11 repelling beads joined by 10 springs into a tree

Classical beads a to k move in a plane. Each of the springs ab, bc, bk, cd, de, dg, di, dj, ef, gh has the energy r²/2, and each of the 55 pairs of beads adds 1/r³, r being their distance. Springs can cross. Enclose the lowest energy E₀.

Bounds are rounded outwards (lower ones down, upper ones up), the best c down, and energies in other dimensions up. Unless stated otherwise, gaps come from the printed bounds.

For any w > 0, 1/r³ ≥ m(w) − wr²/2 with m = (5/2)(w/3)^(3/5), and equality at w = 3/r⁵. Giving each pair a weight w leaves Σ m(w) plus a quadratic form in the positions, with the matrix Ω = L − L(w), where L is the springs' graph Laplacian and L(w) that of the weights. So Ω ⪰ 0 proves E₀ ≥ Σ m(w).

Equal weights. The degrees are 1, 3, 2, 5, 2, 1, 2, 1, 1, 1, 1, and det(λ − L) = λ(λ − 1)²(λ² − 3λ + 1)(λ⁶ − 15λ⁵ + 81λ⁴ − 196λ³ + 215λ² − 93λ + 11). Its lowest nonzero root, 0.1851, must cover the eigenvalue 11w of L(w), so w = 0.01682 (rounded down) and E₀ ≥ 6.13.

Paths. There are 10, 16, 14, 11, 4 pairs at graph distances D = 1, 2, 3, 4, 5. Try w = c/D⁵. By Cauchy–Schwarz a pair's r² is at most D times the sum of r² along a shortest path, so it loads each spring there by c/D⁴, shared equally among such paths. The loads, divided by c, are
cd: 1 + 5/16 + 8/81 + 10/256 + 4/625 = 1.4567
de dg: 1 + 5/16 + 6/81 + 4/256 + 2/625 = 1.4054
bc: 1 + 3/16 + 6/81 + 10/256 + 4/625 = 1.307
di dj: 1 + 4/16 + 3/81 + 2/256 = 1.2948
ab bk: 1 + 2/16 + 1/81 + 4/256 + 2/625 = 1.1562
ef gh: 1 + 1/16 + 4/81 + 2/256 + 2/625 = 1.1229
Loads up to 1 keep Ω ⪰ 0, so c ≈ 0.6865. The unrounded c gives m ≈ 1.0319, 0.1290, 0.0382, 0.0161, 0.0083 and E₀ ≥ 13.12. Testing Ω directly allows c = 0.7823, for 14.19.

Free weights. E is convex in the Gram matrix of the beads, so its minimum in 10 dimensions is easy to find, and its unrounded distances give the best w, here rounded down.
pairs | D | r | w | m | r in 2D
ab bk | 1 | 1.301 | 0.806 | 1.1362 | 1.30
bc | 1 | 1.347 | 0.677 | 1.0233 | 1.36
cd | 1 | 1.417 | 0.524 | 0.8775 | 1.49
de dg | 1 | 1.398 | 0.562 | 0.9152 | 1.45
di dj | 1 | 1.362 | 0.64 | 0.9894 | 1.38
ef gh | 1 | 1.281 | 0.868 | 1.1879 | 1.29
ac ck | 2 | 2.348 | 0.042 | 0.1930 | 2.37
ak | 2 | 2.130 | 0.0684 | 0.2586 | 2.10
bd | 2 | 2.764 | 0.0186 | 0.1184 | 2.85
ce cg | 2 | 2.287 | 0.0479 | 0.2089 | 2.79
ci cj | 2 | 2.192 | 0.0593 | 0.2374 | 1.69
df dh | 2 | 2.679 | 0.0217 | 0.1299 | 2.74
eg | 2 | 2.227 | 0.0547 | 0.2262 | 1.74
ei ej gi gj | 2 | 2.156 | 0.0643 | 0.2492 | 1.65–2.70
ij | 2 | 2.111 | 0.0715 | 0.2656 | 2.63
ad dk | 3 | 3.668 | 0.00452 | 0.0507 | 3.76
be bg | 3 | 3.483 | 0.00585 | 0.0592 | 4.10
bi bj | 3 | 3.354 | 0.00706 | 0.0662 | 2.75
cf ch | 3 | 3.428 | 0.00634 | 0.0621 | 4.01
eh fg | 3 | 3.341 | 0.0072 | 0.0670 | 2.76
fi fj hi hj | 3 | 3.249 | 0.00828 | 0.0729 | 2.60–3.97
ae ag ek gk | 4 | 4.319 | 0.00199 | 0.0310 | 4.78–5.15
ai aj ik jk | 4 | 4.185 | 0.00233 | 0.0340 | 3.19–3.97
bf bh | 4 | 4.465 | 0.00169 | 0.0281 | 5.27
fh | 4 | 4.273 | 0.0021 | 0.0320 | 3.42
af ah fk hk | 5 | 5.213 | 0.000779 | 0.0176 | 5.79–6.38
Ω has the diagonal 0.069, 0.663, 0.488, 2.001, 0.322, 0.075, 0.322, 0.075, 0.072, 0.072, 0.069, and exact elimination finds only the positive pivots 0.07, 0.117, 0.104, 0.258, 0.168, 0.0009, 0.02, 0.0002, 0.0005, 0.0002. So E₀ ≥ 15.08. Weights of 14 digits (0.01 s) give 15.08, and with the best of 150 descents in 2D,
15.08 ≤ E₀ ≤ 15.68.

Relative to the upper bound, the gap is 61% with equal weights, 16% with paths, 9.5% with the best c and 3.8% with free weights. The relaxed optimum spans 5 dimensions (numerically), with Σx² = 31.8, 11.6, 4.51, 2.27, 2.23 along its principal axes. The trial has Σx² = 45.6, 13.0. Of the gap, from unrounded values, 0.3% is the quadratic form Ω, and the tangents lose 99.7%, led by the rows of ei (33.0%), ci (18.8%) and ce (8.1%). The best energies found in 1D (30.37) and in 3D (15.22) obey the same bound.